Staging in an intercalation compound, with V₄, V₅, V₆, V₇ and μ

Each gallery of an infinite layered host is empty or full, n = 0 or 1, and full galleries must be at least 4 apart. The energy is the sum over i of w = V₄nᵢ₋₄nᵢ + V₅nᵢ₋₅nᵢ + V₆nᵢ₋₆nᵢ + V₇nᵢ₋₇nᵢ − μnᵢ. Bound the least energy per gallery, E₀, over all sequences, for (V₄, V₅, V₆, V₇, μ) = (3, 1, 2, −1, 2), (1, −2, −3, −2, 3), (2, 1, 2, 1, 2) and (2, −1, −3, −1, 9).

A sequence is a walk v → v′ on 14 states, the last seven symbols, and w(x) is the cost of appending x, with × if that is forbidden. For any function u, u(v′) − u(v) telescopes, so E₀ ≥ min [w + u(v′) − u(v)] over all steps. Any cycle's mean cost is an upper bound, and the best u reaches the minimum mean cycle.

For (3, 1, 2, −1, 2), no step is cheaper than appending 1 to 1000000, so E₀ ≥ −1 − 2 = −3.

v | w(0) | w(1)
0000000 | 0 | −2
0000001 | 0 | ×
0000010 | 0 | ×
0000100 | 0 | ×
0001000 | 0 | 1
0010000 | 0 | −1
0010001 | 0 | ×
0100000 | 0 | 0
0100001 | 0 | ×
0100010 | 0 | ×
1000000 | 0 | −3
1000001 | 0 | ×
1000010 | 0 | ×
1000100 | 0 | ×

Write the state as abdegmq. A linear program finds the best polynomial u of each degree.
Karp's algorithm finds the cycle (0000001), which gives E₀ ≤ −3/7. Gaps are relative to the full range of the energy per gallery, from the minimum to the maximum mean cycle, 19/28.
Degree 1, 7 coefficients: u = (3g + 6m + 7q − 5a − 5b − 3d)/5 gives E₀ ≥ −3/5, a gap of 25%.
Degree 2, 13 coefficients: u = (3e + 6g + 9m + 12q + 6ag + 3am + 3bm − 6a − 3b)/7 gives E₀ ≥ −3/7. Then no excess Δ = w + u(v′) − u(v) + 3/7 is negative:

v | u | Δ(0) | Δ(1)
0000000 | 0 | 3/7 | 1/7
0000001 | 12/7 | 0 | ×
0000010 | 9/7 | 0 | ×
0000100 | 6/7 | 0 | ×
0001000 | 3/7 | 0 | 19/7
0010000 | 0 | 0 | 5/7
0010001 | 12/7 | 0 | ×
0100000 | −3/7 | 0 | 12/7
0100001 | 9/7 | 0 | ×
0100010 | 9/7 | 0 | ×
1000000 | −6/7 | 9/7 | 0
1000001 | 6/7 | 6/7 | ×
1000010 | 6/7 | 3/7 | ×
1000100 | 6/7 | 0 | ×

Δ vanishes along 0000001 → 0000010 → 0000100 → 0001000 → 0010000 → 0100000 → 1000000 → 0000001, which repeats (0000001), which is stage 7, so E₀ = (V₇ − μ)/7 = −3/7. No other cycle ties. A cheapest fault, …(0000001) 000010000001 (0000001)…, pays 5/7 on 0010000 → 0100001 and 3/7 on 1000010 → 0000100, or 8/7 in all. Now vary μ alone. As E₀ is concave, certificates at the crossings and limits (not shown) prove the whole table.

a ground state | E₀ | range
(0) | 0 | μ ≤ −1
(0000001) | (−1 − μ)/7 | −1 ≤ μ ≤ 6
(00001) | (1 − μ)/5 | 6 ≤ μ ≤ 11
(0001) | (3 − μ)/4 | μ ≥ 11

For (1, −2, −3, −2, 3), no step is cheaper than appending 1 to 0100000, so E₀ ≥ −3 − 3 = −6.

v | w(0) | w(1)
0000000 | 0 | −3
0000001 | 0 | ×
0000010 | 0 | ×
0000100 | 0 | ×
0001000 | 0 | −2
0010000 | 0 | −5
0010001 | 0 | ×
0100000 | 0 | −6
0100001 | 0 | ×
0100010 | 0 | ×
1000000 | 0 | −5
1000001 | 0 | ×
1000010 | 0 | ×
1000100 | 0 | ×

Karp's algorithm finds the cycle (00001), which gives E₀ ≤ −1. Gaps are relative to the full range, 1.
Degree 1, 7 coefficients: u = (6e + 12g + 18m + 24q)/5 gives E₀ ≥ −6/5, a gap of 20%.
Degree 2, 13 coefficients: u = d + 2e + 3g + 4m + 4q + aq + bq gives E₀ ≥ −1. Then no excess Δ = w + u(v′) − u(v) + 1 is negative:

v | u | Δ(0) | Δ(1)
0000000 | 0 | 1 | 2
0000001 | 4 | 1 | ×
0000010 | 4 | 0 | ×
0000100 | 3 | 0 | ×
0001000 | 2 | 0 | 2
0010000 | 1 | 0 | 0
0010001 | 5 | 0 | ×
0100000 | 0 | 1 | 0
0100001 | 5 | 0 | ×
0100010 | 4 | 0 | ×
1000000 | 0 | 1 | 0
1000001 | 5 | 0 | ×
1000010 | 4 | 0 | ×
1000100 | 3 | 0 | ×

Δ vanishes along 0100001 → 1000010 → 0000100 → 0001000 → 0010000 → 0100001, which repeats (00001), which is stage 5, so E₀ = (V₅ − μ)/5 = −1. Other cycles, such as (000001), have no excess either. In all, 9 steps on 8 states lie on such cycles. The largest eigenvalue of their adjacency matrix is the root 1.1347 of x⁶ − x − 1, whose logarithm, 0.126, is the residual entropy per gallery. Now vary μ alone.

a ground state | E₀ | range
(0) | 0 | μ ≤ −3
(000001) | (−3 − μ)/6 | −3 ≤ μ ≤ 3
(00001) | (−2 − μ)/5 | 3 ≤ μ ≤ 13
(0001) | (1 − μ)/4 | μ ≥ 13

For (2, 1, 2, 1, 2), no step is cheaper than appending 1 to 0000000, so E₀ ≥ −2.

v | w(0) | w(1)
0000000 | 0 | −2
0000001 | 0 | ×
0000010 | 0 | ×
0000100 | 0 | ×
0001000 | 0 | 0
0010000 | 0 | −1
0010001 | 0 | ×
0100000 | 0 | 0
0100001 | 0 | ×
0100010 | 0 | ×
1000000 | 0 | −1
1000001 | 0 | ×
1000010 | 0 | ×
1000100 | 0 | ×

Karp's algorithm finds the cycle (00000001), which gives E₀ ≤ −1/4. Gaps are relative to the full range, 1/4.
Degree 1, 7 coefficients: u = (2e + 4g + 6m + 8q)/5 gives E₀ ≥ −2/5, a gap of 60%.
Degree 2, 13 coefficients: u = (a + 2b + 3d + 4e + 5g + 6m + 7q − 5ag − 2am − 7aq − 6bm − 3bq − 7dq)/4 gives E₀ ≥ −1/4. Then no excess Δ = w + u(v′) − u(v) + 1/4 is negative:

v | u | Δ(0) | Δ(1)
0000000 | 0 | 1/4 | 0
0000001 | 7/4 | 0 | ×
0000010 | 3/2 | 0 | ×
0000100 | 5/4 | 0 | ×
0001000 | 1 | 0 | 0
0010000 | 3/4 | 0 | 0
0010001 | 3/4 | 0 | ×
0100000 | 1/2 | 0 | 0
0100001 | 3/2 | 0 | ×
0100010 | 1/2 | 0 | ×
1000000 | 1/4 | 0 | 3/4
1000001 | 1/4 | 3/2 | ×
1000010 | 5/4 | 1/4 | ×
1000100 | 1/4 | 1 | ×

Δ vanishes along 0000001 → 0000010 → 0000100 → 0001000 → 0010000 → 0100000 → 1000000 → 0000000 → 0000001, which repeats (00000001), which is stage 8, so E₀ = −μ/8 = −1/4. No other cycle ties. A cheapest fault, …(00000001) 000000001 (00000001)…, pays 1/4 on 0000000 → 0000000. Now vary μ alone.

a ground state | E₀ | range
(0) | 0 | μ ≤ 0
(00000001) | −μ/8 | 0 ≤ μ ≤ 8/3
(00001) | (1 − μ)/5 | 8/3 ≤ μ ≤ 6
(0001) | (2 − μ)/4 | μ ≥ 6

For (2, −1, −3, −1, 9), no step is cheaper than appending 1 to 0100000, so E₀ ≥ −3 − 9 = −12.

v | w(0) | w(1)
0000000 | 0 | −9
0000001 | 0 | ×
0000010 | 0 | ×
0000100 | 0 | ×
0001000 | 0 | −7
0010000 | 0 | −10
0010001 | 0 | ×
0100000 | 0 | −12
0100001 | 0 | ×
0100010 | 0 | ×
1000000 | 0 | −10
1000001 | 0 | ×
1000010 | 0 | ×
1000100 | 0 | ×

Karp's algorithm finds the cycle (00001), which gives E₀ ≤ −2. Gaps are relative to the full range, 2.
Degree 1, 7 coefficients: u = (12e + 24g + 36m + 48q)/5 gives E₀ ≥ −12/5, a gap of 20%.
Degree 2, 13 coefficients: u = 2d + 4e + 6g + 8m + 8q + 2aq + 2bq gives E₀ ≥ −2. Then no excess Δ = w + u(v′) − u(v) + 2 is negative:

v | u | Δ(0) | Δ(1)
0000000 | 0 | 2 | 1
0000001 | 8 | 2 | ×
0000010 | 8 | 0 | ×
0000100 | 6 | 0 | ×
0001000 | 4 | 0 | 1
0010000 | 2 | 0 | 0
0010001 | 10 | 0 | ×
0100000 | 0 | 2 | 0
0100001 | 10 | 0 | ×
0100010 | 8 | 0 | ×
1000000 | 0 | 2 | 0
1000001 | 10 | 0 | ×
1000010 | 8 | 0 | ×
1000100 | 6 | 0 | ×

Δ vanishes along 0100001 → 1000010 → 0000100 → 0001000 → 0010000 → 0100001, which repeats (00001), which is stage 5, so E₀ = (V₅ − μ)/5 = −2. Other cycles, such as (000001), have no excess either. In all, 9 steps on 8 states lie on such cycles. The largest eigenvalue of their adjacency matrix is the root 1.1347 of x⁶ − x − 1, whose logarithm, 0.126, is the residual entropy per gallery. Now vary μ alone.

a ground state | E₀ | range
(0) | 0 | μ ≤ −3
(000001) | (−3 − μ)/6 | −3 ≤ μ ≤ 9
(00001) | (−1 − μ)/5 | 9 ≤ μ ≤ 14
(0001) | (2 − μ)/4 | μ ≥ 14